Four protons and six neutrons in the 0f7/2 shell with an attraction in J = 4 pairs alone: bounds on the lowest T = 1 level

Four protons and six neutrons occupy one j = 7/2 orbit, a finite basis of 16 states. In MeV,
H = −n₄,
where n_J counts the pairs of angular momentum J = 0, …, 7 (isospin 1 for even J, 0 for odd). The lowest level thus has as many J = 4 pairs as its quantum numbers permit. Bound E, the lowest of the 124 levels with isospin T = 1 and any total spin I.

Bounds are rounded outwards (lower ones down, upper ones up). Gaps and percentages come from the printed numbers.

⟨H⟩ depends only on the mean n_J ≥ 0, so minimizing it under any conditions that every state obeys bounds E from below. There are 10·9/2 = 45 pairs, so E ≥ 45·(−1) = −45. Written as a sum over pairs, T² fixes Y = n₀ + n₂ + n₄ + n₆ at T(T + 1)/2 + 3·10·8/8 = 31. These sum rules give −31.00, at n₁ = 14 and n₄ = 31.

The square of the rank-k multipole operator (k = 1, …, 7) can't be negative. Recoupled into pairs, it is G_k = 10 + 2 Σ R_k(J) n_J ≥ 0, with R_k(J) = −8(−1)^J{7/2 7/2 J; 7/2 7/2 k} (a 6j symbol). The isovector one (k ≥ 1) is G′_k = 30 + 2 (Σ_(J even) − 3 Σ_(J odd)) R_k(J) n_J ≥ 0. The six holes form pairs too. In a channel of w = 2J + 1 (singlet) or 3(2J + 1) (triplet) states, reordering the operators counts h_J = n_J + w(1 − 2·10/16) ≥ 0 of them, so n₀ ≥ 3/4, n₁ ≥ 3/4, n₂ ≥ 15/4, n₃ ≥ 7/4, n₄ ≥ 27/4, n₅ ≥ 11/4, n₆ ≥ 39/4 and n₇ ≥ 15/4. The SO(5) quasi-spin Casimir gives n₀ = [(10 − v)(12 − v)/4 + t(t + 1) − 2]/8 at seniority v and reduced isospin t. State counting allows (v, t) = (0, 0), (2, 1), (4, 2), (4, 1), (4, 0) and (6, 1), with n₀ = 7/2, 5/2, 2, 3/2, 5/4 and 3/4, so n₀ ≤ 7/2.

Of these 23 inequalities the minimum violates eleven. Each step imposes the violated one that raises the bound most. Only the closest runners-up are named, and bounds come from the unrounded minima.
1. Imposing n₆ ≥ 39/4 gives E ≥ −21.25, at n₁ = 14, n₄ = 85/4 and n₆ = 39/4. In its place, G₅ (which was −19) would give −27.14, n₂ ≥ 15/4 would give −27.25 and n₀ ≥ 3/4 would give −30.25.
2. Imposing n₂ ≥ 15/4 gives E ≥ −17.50, at n₁ = 14, n₂ = 15/4, n₄ = 35/2 and n₆ = 39/4. In its place, n₀ ≥ 3/4 would give −20.50, G₅ (which was −13) would give −20.63 and n₃ ≥ 7/4 would give no gain.
3. Imposing n₀ ≥ 3/4 gives E ≥ −16.75, at n₀ = 3/4, n₁ = 14, n₂ = 15/4, n₄ = 67/4 and n₆ = 39/4. In its place, n₃ ≥ 7/4 would give no gain.
4. Imposing n₃ ≥ 7/4 gains nothing, but moves the minimum to n₀ = 3/4, n₁ = 49/4, n₂ = 15/4, n₃ = 7/4, n₄ = 67/4 and n₆ = 39/4.
5. Imposing n₅ ≥ 11/4 gains nothing, but moves the minimum to n₀ = 3/4, n₁ = 19/2, n₂ = 15/4, n₃ = 7/4, n₄ = 67/4, n₅ = 11/4 and n₆ = 39/4.
6. Imposing n₇ ≥ 15/4 gains nothing, but moves the minimum to n₀ = 3/4, n₁ = 23/4, n₂ = 15/4, n₃ = 7/4, n₄ = 67/4, n₅ = 11/4, n₆ = 39/4 and n₇ = 15/4.
7. G₁ = 10 − (126 n₀ + 118 n₁ + 102 n₂ + 78 n₃ + 46 n₄ + 6 n₅ − 42 n₆ − 98 n₇)/63 is −32/3 there. Imposing G₁ ≥ 0 gains nothing, but moves the minimum to n₀ = 3/4, n₂ = 15/4, n₃ = 7/4, n₄ = 67/4, n₅ = 107/13, n₆ = 39/4 and n₇ = 209/52.
8. Imposing n₁ ≥ 3/4 gains nothing, but moves the minimum to n₀ = 3/4, n₁ = 3/4, n₂ = 15/4, n₃ = 7/4, n₄ = 67/4, n₅ = 347/52, n₆ = 39/4 and n₇ = 251/52.
9. G₅ = 10 − (6006 n₀ + 286 n₁ − 3146 n₂ + 78 n₃ + 2678 n₄ − 2178 n₅ + 742 n₆ − 98 n₇)/3003 is −0.0373 there. Imposing G₅ ≥ 0 gives E ≥ −16.73, at n₀ = 3/4, n₁ = 3/4, n₂ = 317/84, n₃ = 7/4, n₄ ≈ 16.73, n₅ ≈ 6.66, n₆ = 39/4 and n₇ ≈ 4.84. In its place, G₂ (which was −3.8) would give no gain.
10. G₂ = 10 + (210 n₀ + 170 n₁ + 98 n₂ + 10 n₃ − 70 n₄ − 110 n₅ − 70 n₆ + 98 n₇)/105 is −3.71 there. Imposing G₂ ≥ 0 gives E ≥ −16.23, at n₀ = 3/4, n₁ ≈ 1.247, n₂ ≈ 4.270, n₃ = 7/4, n₄ ≈ 16.230, n₅ ≈ 5.361, n₆ = 39/4 and n₇ ≈ 5.642.
11. G₆ = 10 + (858 n₀ − 286 n₁ − 286 n₂ + 442 n₃ − 286 n₄ + 106 n₅ − 22 n₆ + 2 n₇)/429 is −0.344 there. Imposing G₆ ≥ 0 gives E ≥ −16.21, at n₀ = 3/4, n₁ = 3/4, n₂ ≈ 4.300, n₃ ≈ 1.800, n₄ ≈ 16.200, n₅ ≈ 5.192, n₆ = 39/4 and n₇ ≈ 6.258.
12. G′₁ = 30 − (126 n₀ − 354 n₁ + 102 n₂ − 234 n₃ + 46 n₄ − 18 n₅ − 42 n₆ + 294 n₇)/63 is −0.61 there. Imposing G′₁ ≥ 0 gives E ≥ −16.20, at n₀ = 3/4, n₁ ≈ 0.788, n₂ ≈ 4.30, n₃ ≈ 1.82, n₄ ≈ 16.20, n₅ = 291/56, n₆ = 39/4 and n₇ ≈ 6.19.
Now all 23 hold, and n₂ ≥ 15/4, n₃ ≥ 7/4, n₅ ≥ 11/4, n₇ ≥ 15/4, G₁ and n₁ ≥ 3/4 are no longer tight. The linear program's multipliers give a certificate, in which no term after the first is negative in this sector. Using Σ n_J = 45,
H = −7257/448 + (243/364) h₆ + (243/364) h₀ + (99/256) G₅ + (525/3328) G₂ + (33/256) G₆ + (9/3328) G′₁ − (915/2912) (Y − 31) ≥ −7257/448.
Leaving out one group at a time, the linear program falls to −17.29 without the hole pairs, to −16.75 without the odd-rank G_k, to −16.73 without the even-rank G_k and to −16.21 without the G′_k, and can spare seniority.

Trial states in this sector bound E from above. The one of seniority 0, with n_J ≈ 3.50, 1.17, 5.09, 2.72, 9.17, 4.28, 13.24, 5.83, gives E ≤ −9.16. The best T = 1 vector in 166 determinants (30 ms), with n_J ≈ 0.78, 1.01, 5.41, 2.98, 13.44, 4.28, 11.37, 5.73, gives E ≤ −13.44. The best vector's excess of 2.76 MeV over −16.20 comes from the certificate's terms (multiplier times value in the unrounded state), led by (243/364)·1.62 for h₆ (39%), (99/256)·2.44 for G₅ (34%), (525/3328)·2.85 for G₂ (16%) and (33/256)·1.87 for G₆ (9%).

For O of the form a†a†a† (T1) or a†a†a (T2), the three-body terms of O†O + OO† ≥ 0 cancel, which leaves 37 matrix conditions on the n_J, of size ≤ 8. Step 12 violates 13, above all T2 at rank 11/2 and isospin 1/2. That one implies −71 n₀ + 36 n₁ + 116 n₂ + 25 n₃ − 62 n₄ + 22 n₅ − 4 n₆ + 33 n₇ ≥ 0, where step 12 has −205, and this cut alone gives −15.17. With all 37, a minimum (uncertified) has n_J ≈ 0.75, 0.76, 5.30, 2.89, 14.37, 4.60, 10.58, 5.76.
conditions | E ≥ | gap | time
sum rules | −31.00 | 505% | <1 ms
linear program | −16.20 | 79% | 3 ms
+ T1 | −16.17 | 78% | 30 ms
+ T2 | −14.38 | 27% | 70 ms
Gaps to the upper bound are shares of the 3.48 MeV of binding below −9.96, the mean energy of all T = 1 states. So −14.38 ≤ E ≤ −13.44 MeV, with the lower bound from the T2 row, whose own certificate isn't printed.

At fixed I, Σ J(J + 1) n_J is fixed too, and each spin gets its own two lower bounds and upper bound. Here are eight of them.
I | levels | linear program | + T1, T2 | E ≤
0 | 5 | −16.19 | −14.38 | −12.53
1 | 4 | −16.19 | −14.37 | −11.67
2 | 13 | −16.19 | −14.35 | −13.44
3 | 11 | −16.20 | −14.32 | −12.80
4 | 17 | −16.20 | −14.27 | −12.98
5 | 13 | −16.12 | −14.11 | −13.25
6 | 16 | −15.86 | −13.87 | −12.93
7 | 11 | −15.55 | −13.60 | −11.71
The lowest T = 1 level lies at or below −13.44. Run on all 15 possible spins, listed or not, the linear program leaves I ≤ 11 for it, the least bound among the rest being −12.65 at I = 12. Adding T1 and T2 leaves I ≤ 7, the least bound among the rest being −13.29 at I = 8.